Lowest level of a nonomino with free, attractive and repulsive walls

A · · · · B ·
C D E F G H I

In the union of these 9 unit squares, a particle has the energy ∫|∇ψ|² + ∮αψ², so that ∂ψ/∂n + αψ = 0 on the boundary. Here α = 0.5 along the top of B; α = −1.5 along the right of I and the top of I; and α = 0 (free, or Neumann) on every other wall. Bound the lowest eigenvalue λ, in the continuum, and decide its sign. Which shared edges matter most to the lower bound?

Bounds are rounded outwards (lower ones down, upper ones up). Gaps and losses come from the printed numbers.

A constant ψ gives λ ≤ (0.5×1 − 1.5×2)/9 = −5/18. Along a straight run of squares, the energy per unit probability is at least the lowest level of an interval with the same length and end coefficients.

direction | runs | length | α at the ends | level ≥
along x | A, B | 1 | 0, 0 | 0
along x | CDEFGHI | 7 | −1.5, 0 | −2.251
along y | AC | 2 | 0, 0 | 0
along y | BH | 2 | 0, 0.5 | 0.185
along y | D, E, F, G | 1 | 0, 0 | 0
along y | I | 1 | −1.5, 0 | −2.631

No square's two runs are cheaper than I's, so slicing gives λ ≥ −4.882.

From above, try a piecewise bilinear ψ with these corner values:

 0  0  ·  ·  ·  0  0  ·
 0  0  0  0  0  0  1 11
 0  0  0  0  0  0  1  4

Summed over A to I, ∫|∇ψ|² = (0 + 4 + 0 + 0 + 0 + 0 + 0 + 6 + 376)/6 = 193/3 and ∫ψ² = (0 + 4 + 0 + 0 + 0 + 0 + 0 + 12 + 826)/36 = 421/18. The integral of ψ² is 314/3 where α = −1.5 and 0 where α = 0.5. So λ ≤ −1668/421 ≤ −3.961.

Hersch's method gives each shared edge its own number p, and adds p∫ψ² over that edge to the energy on one side and −p∫ψ² on the other, which changes nothing in total. Each square then separates into intervals with these Robin coefficients at their ends (α at walls), and λ is at least the lowest square's level. The table gives each interval's two coefficients and its ground state, with rounded constants and coordinates measured within the square, and adds up the exact levels, each rounded down.

square | x ends: ground state | y ends: ground state | level ≥
A | (0, 0): 1 | (−2.1, 0): cosh(2.16(1−y)) | −4.653
B | (0, 0): 1 | (−2.1, 0.5): cosh(2.14(1−y) + 0.24) | −4.566
C | (0, −2.4): cosh(2.44x) | (0, 2.1): cos(1.09y) | −5.939 + 1.191 = −4.748
D | (2.4, −2.1): sinh(2.10x + 1.3) | (0, 0): 1 | −4.392
E | (2.1, −2.1): exp(2.1x) | (0, 0): 1 | −4.410
F | (2.1, −2.1): exp(2.1x) | (0, 0): 1 | −4.410
G | (2.1, −2.1): exp(2.1x) | (0, 0): 1 | −4.410
H | (2.1, −2.4): cosh(2.40x + 1.3) | (0, 2.1): cos(1.09y) | −5.773 + 1.191 = −4.582
I | (2.4, −1.5): sinh(1.46x + 0.71) | (0, −1.5): cosh(1.62y) | −2.136 − 2.631 = −4.767

Hence λ ≥ −4.767, set by I. Subdividing tightens this. Each row below uses the optimal p on its grid for the lower bound, and Rayleigh–Ritz with piecewise biquadratic functions for the upper one. The best trial state's kinetic energy is 4.22. Graded parts grow as 1:3:5:… from both ends.

parts per side | numbers p | functions | lower | upper | gap/kinetic energy | time
1 | 8 | 57 | −4.762 | −4.655 | 2.5% | 10 ms
2 equal | 52 | 185 | −4.732 | −4.693 | 0.92% | 20 ms
4 graded | 248 | 657 | −4.713 | −4.702 | 0.26% | 50 ms
8 graded | 1072 | 2465 | −4.7071 | −4.7044 | 0.064% | 0.1 s
16 graded | 4448 | 9537 | −4.70535 | −4.70466 | 0.016% | 0.6 s

The attraction pulls λ below zero, which the constant trial state is the first to prove.

The undivided squares give −4.762 with optimal p. Here one edge at a time is held at p = 0, a plain Neumann cut, and the others are re-optimized.

edge | size of its best p | λ ≥ | loss
H–I | 2.44 | −5.261 | 0.499
B–H | 2.15 | −4.789 | 0.027
G–H | 2.18 | −4.765 | 0.003
F–G or E–F or D–E | 2.18 | −4.762 | <0.001
A–C | 2.13 | −4.762 | <0.001
C–D | 2.40 | −4.762 | <0.001